Young-diagram inequalities for an SU(3) strip with four sites and one triangle per cell

For each n ∈ ℤ, the sites aₙ, bₙ, cₙ and dₙ have three states (colours), P swaps two sites, and

H = Σₙ [P(aₙ, bₙ) + P(bₙ, cₙ) + P(aₙ, cₙ) + P(cₙ, dₙ) + P(dₙ, aₙ₊₁)].

Bound the ground-state energy per cell, e, in exact rationals.

Bounds and percentage ranges are rounded outwards (lower ends down, upper ends up), but values after ≈ are rounded to the nearest. The gap and percentages come from the printed bounds.

Averaged over n, let x = ⟨P(aₙ, bₙ) + P(bₙ, cₙ)⟩/2, y = ⟨P(aₙ, cₙ)⟩ and z = ⟨P(cₙ, dₙ) + P(dₙ, aₙ₊₁)⟩/2, so that e = 2x + y + 2z. A block here is two groups of sites, with one coupling inside each and one between them. The sum P(A) of all swaps in a group equals Σ(column − row) over the boxes of its Young diagram, which has at most three rows and is written by row lengths. The swaps across are P(A; B) = P(A ∪ B) − P(A) − P(B), and α⊗β → γ gives the diagrams of A, B and A ∪ B. A block's lowest level, averaged over its images under the lattice's symmetries, is a linear inequality on the means, and a linear program combines these.

Single bonds give x ≥ −1, y ≥ −1 and z ≥ −1, so e ≥ −2 − 1 − 2 = −5. Such blocks of three gain nothing in x, y and z alone.

Blocks of up to four sites:
- 2P(a₁, c₁; b₁) − P(a₁, c₁) is least for [11]⊗[1] → [111], at 2(−3 + 1) − (−1) = −3, tied with [2]⊗[1] → [21], so 4x − y ≥ −3.
- P(a₁, b₁, d₁; c₁) is least for [21]⊗[1] → [211], at −2 − 0 = −2, so x + y + z ≥ −2 (the last optimum had −3).
Then e = (1/5)(4x − y) + (6/5)(x + y + z) + (4/5)z ≥ −3/5 − 12/5 − 4/5 = −19/5 = −3.8. An optimal point is x = −4/5, y = −1/5, z = −1. Such blocks of five or six gain nothing in x, y and z alone.

Bring in the uncoupled p = ⟨P(bₙ, dₙ) + P(dₙ, bₙ₊₁)⟩/2, which must cancel in the end:
- P(a₁, d₁; b₁, c₁) is least for [11]⊗[2] → [211], at −2 + 1 − 1 = −2, tied with [2]⊗[11] → [211] and [2]⊗[2] → [22], so x + y + z + p ≥ −2.
- 2P(b₁, d₁; c₁) − P(b₁, d₁) is least for [11]⊗[1] → [111], at 2(−3 + 1) − (−1) = −3, tied with [2]⊗[1] → [21], so 2x + 2z − p ≥ −3.
Then e = (1/2)(x + y + z) + (1/2)(x + y + z + p) + (1/2)(2x + 2z − p) ≥ −1 − 1 − 3/2 = −7/2 = −3.5. An optimal point is x = −1/2, y = −1/2, z = −1, p = 0.

Bring in the uncoupled q = ⟨P(aₙ, dₙ) + P(dₙ, cₙ₊₁)⟩/2, which must cancel in the end:
- 3P(a₂, b₂, c₂; d₁, d₂) + 5P(a₂, b₂, c₂) is least for [111]⊗[11] → [221], at 3(−2 + 3 + 1) + 5×(−3) = −9, tied with [111]⊗[2] → [311] and [21]⊗[2] → [221], so 10x + 5y + 6z + 6p + 6q ≥ −9.
- 2P(a₁, d₁; c₁) − P(a₁, d₁) is least for [11]⊗[1] → [111], at 2(−3 + 1) − (−1) = −3, tied with [2]⊗[1] → [21], so 2y + 2z − q ≥ −3.
Then e = (2/15)(4x − y) + (1/15)(10x + 5y + 6z + 6p + 6q) + (2/5)(2x + 2z − p) + (2/5)(2y + 2z − q) ≥ −2/5 − 3/5 − 6/5 − 6/5 = −17/5 = −3.4. An optimal point is x = −4/5, y = −1/5, z = −4/5, p = −1/5, q = 1.

All two-group blocks of up to six among seven consecutive sites (ordered a₁, b₁, c₁, d₁, a₂, …), with 15 unknowns, stay at −17/5. The uncoupled p and q were picked with hindsight, by trying subsets of the means in this program's certificate.

From above, take products of antisymmetrized blocks. A swap is −1 inside one, and between blocks its mean is the chance of equal colours. Periods of 1, 2 and 3 cells were searched.
- Single sites, repeated every cell: give colour 1 to a₁, colour 2 to b₁, d₁ and colour 3 to c₁. Then x = 0, y = 0 and z = 0, so e ≤ 0.
- Pairs, repeated every cell: antisymmetrize a₁b₁ in colours {1, 2} and c₁d₁ in colours {1, 3}. Then x = (−1 + 1/4)/2 = −3/8, y = 1/4 and z = (−1 + 1/4)/2 = −3/8, so e ≤ −5/4 = −1.25.
- Up to three sites, repeated every cell: antisymmetrize a₁b₁c₁ in a singlet; give colour 1 to d₁. Then x = −1, y = −1 and z = 1/3, so e ≤ −7/3 ≈ −2.3333.

Numerically, weighted clusters of 9 sites certify e ≥ −3.184 (0.5 s for the best cluster tried), and a matrix-product state of bond dimension 32 certifies e ≤ −3.110 (3 s). The gap between the rational bounds −17/5 and −7/3 is 1.07, about 22% of the best upper bound's depth below the infinite-temperature energy of 5/3. By the numerical bounds, the rational lower bound's own error is 20 to 28% of that gap.

The matrix-product state has x = −0.8706, y = −0.5689, z = −0.4004, p = 0.2281 and q = 0.6589 (uncertified). Its excess over −17/5, which includes its own error, is the sum of each inequality's slack times its multiplier:

inequality | slack | multiplier | product
4x − y ≥ −3 | 0.0865 | 2/15 | 0.0115
10x + 5y + 6z + 6p + 6q ≥ −9 | 0.3691 | 1/15 | 0.0246
2x + 2z − p ≥ −3 | 0.2299 | 2/5 | 0.0920
2y + 2z − q ≥ −3 | 0.4025 | 2/5 | 0.1610

These products, from the rounded means, add up to 0.2891.

With coupling J on the z bonds, e = 2x + y + 2Jz. Leaving out the uncoupled pairs, the inequalities above give:

J | optimal x, y, z | e ≥
0 to 3/5 | −1, −1, 0 | −3
3/5 to 4 | −4/5, −1/5, −1 | −9/5 − 2J